A moment hierarchy for spins 1 on a polyhedron of 8 triangles and 12 quadrilaterals

All 18 sites have spin s = 1. H = Σ J Sᵢ·Sⱼ over 36 bonds:
J = 1 on the path 1–2–…–18, 1–4, 1–9, 2–6, 2–9, 3–5, 4–10, 5–12, 5–14, 6–8, 6–14, 7–18, 8–17, 9–16, 10–12, 10–16, 11–15, 13–15, 14–18, 16–18
It has 3.9×10⁸ states and 6 site symmetries. Enclose its ground-state energy E₀.

Bounds are rounded outwards (lower ones down, upper ones up). Gaps and percentages come from the printed bounds.

Luttinger–Tisza. As a matrix, J + diag(μ) ⪰ 0 for μ = 2 on {1,3,7,11,13,17} and 3 on {2,4,5,6,8,9,10,12,14,15,16,18}. Then H + ½Σ μSᵢ² is a sum of squares, and E₀ ≥ −½Σ μ s(s+1) = −½(6×2×2 + 12×3×2) ≥ −48.000. With s² instead, unentangled states have ⟨H⟩ ≥ −24.000.

Or split H into solvable pieces and their symmetry images, and add up the minima. S(A) sums the spins on the sites A:
  0.5 S(1,2,9)² ≥ 0; likewise S(3,4,5)², S(6,7,8)², S(10,11,12)², S(13,14,15)² and S(16,17,18)²
  S₂·S(3,6) ≥ −1×(2 + 1) = −3; likewise S₄·S(1,10), S₈·S(9,17), S₁₂·S(5,13), S₁₅·S(11,16) and S₁₈·S(7,14)
  0.5 S(5,6,14)² ≥ 0; likewise S(9,10,16)²
Subtract the squares' s(s+1) terms, 12×2 = 24. So E₀ ≥ −6×3 − 24 = −42. Luttinger–Tisza's optimum would make S₂·S(3,6) ≈ −4.0, below its minimum.

Singlets on 1–4, 2–3, 5–14, 6–7, 8–9, 10–16, 11–15, 12–13, 17–18 give E₀ ≤ −9×2 = −18.

Matrix-product states of spin 0 keeping 10, 30, 100 and 300 multiplets (11 s) certify E₀ ≤ −30.131, −30.978, −31.191 and −31.209. From below, minimize ⟨H⟩ over moments that obey ⟨O†O⟩ ≥ 0 for O in a growing span of operators, and two commutator conditions that any ground state meets. Quadratics are Sᵢ·Sⱼ, Sᵢ×Sⱼ and the symmetric traceless tensors SᵢᵃSⱼᵇ (also with i = j). Gaps are relative to the best trial energy, −31.209:
  the identity and the 18 spins, which is Luttinger–Tisza with the best μ (30 moments, <0.1 s): E₀ ≥ −48.000, gap 54%
  + quadratics on the 36 bonds (447 moments, 0.2 s): E₀ ≥ −33.235, gap 6.5%
  + quadratics on 102 pairs within distance 2 (1716 moments, 4 s): E₀ ≥ −32.733, gap 4.9%
  + quadratics on all 153 pairs (2052 moments, 10 s): E₀ ≥ −32.627, gap 4.5%
  + ⟨[H, Sᵢ·Sⱼ×Sₖ]⟩ = 0 (2052 moments, 9 s): E₀ ≥ −32.568, gap 4.4%
  + ⟨[O†, [H, O]]⟩ ≥ 0 (2052 moments, 28 s): E₀ ≥ −32.368, gap 3.7%
So −1.7983 ≤ E₀/18 ≤ −1.7338. Entanglement gains at least −24 + 31.209 = 7.209, and the enclosure's width, 1.159, is 16% of that.

The quadratics gain 15.373 in reaching −32.627. That bound falls to −33.841 (8% of the gain lost) without Sᵢ·Sⱼ, falls to −39.396 (44% of the gain lost) without Sᵢ×Sⱼ and falls to −32.648 (under 1% of the gain lost) without the tensors.

Uncertified mean ⟨Sᵢ·Sⱼ⟩ in the last relaxation (trial state in brackets), for 45 of the 153 pairs:
  distance 1: −0.721 (−0.686) on 6 pairs like 1–2, −1.399 (−1.395) on 6 pairs like 1–4, −0.873 (−0.816) on 6 pairs like 1–9, −1.212 (−1.206) on 6 pairs like 2–6, −0.515 (−0.456) on 6 pairs like 2–9, −0.674 (−0.643) on 6 pairs like 5–6
  distance 2: 0.544 (0.512) on 3 pairs like 1–3
  distance 3: −0.748 (−0.757) on 3 pairs like 1–7
  distance 4: 0.355 (0.337) on 3 pairs like 1–13
The pieces' gap of 35% arises as the trial state's unrounded correlations give 0.5 S(1,2,9)² ≈ 1.0 against 0, S₂·S(3,6) ≈ −2.60 against −3 and 0.5 S(5,6,14)² ≈ 1.1 against 0.

With ⟨H⟩ at most the trial energy, quadratics and commutators certify that in any ground state ⟨Sᵢ·Sⱼ⟩, averaged over the 6 pairs like 2–9, is in [−1.037, 0.242], which leaves its sign open. Likewise S(S+1) ≤ 8.2, so the total spin is at most 2.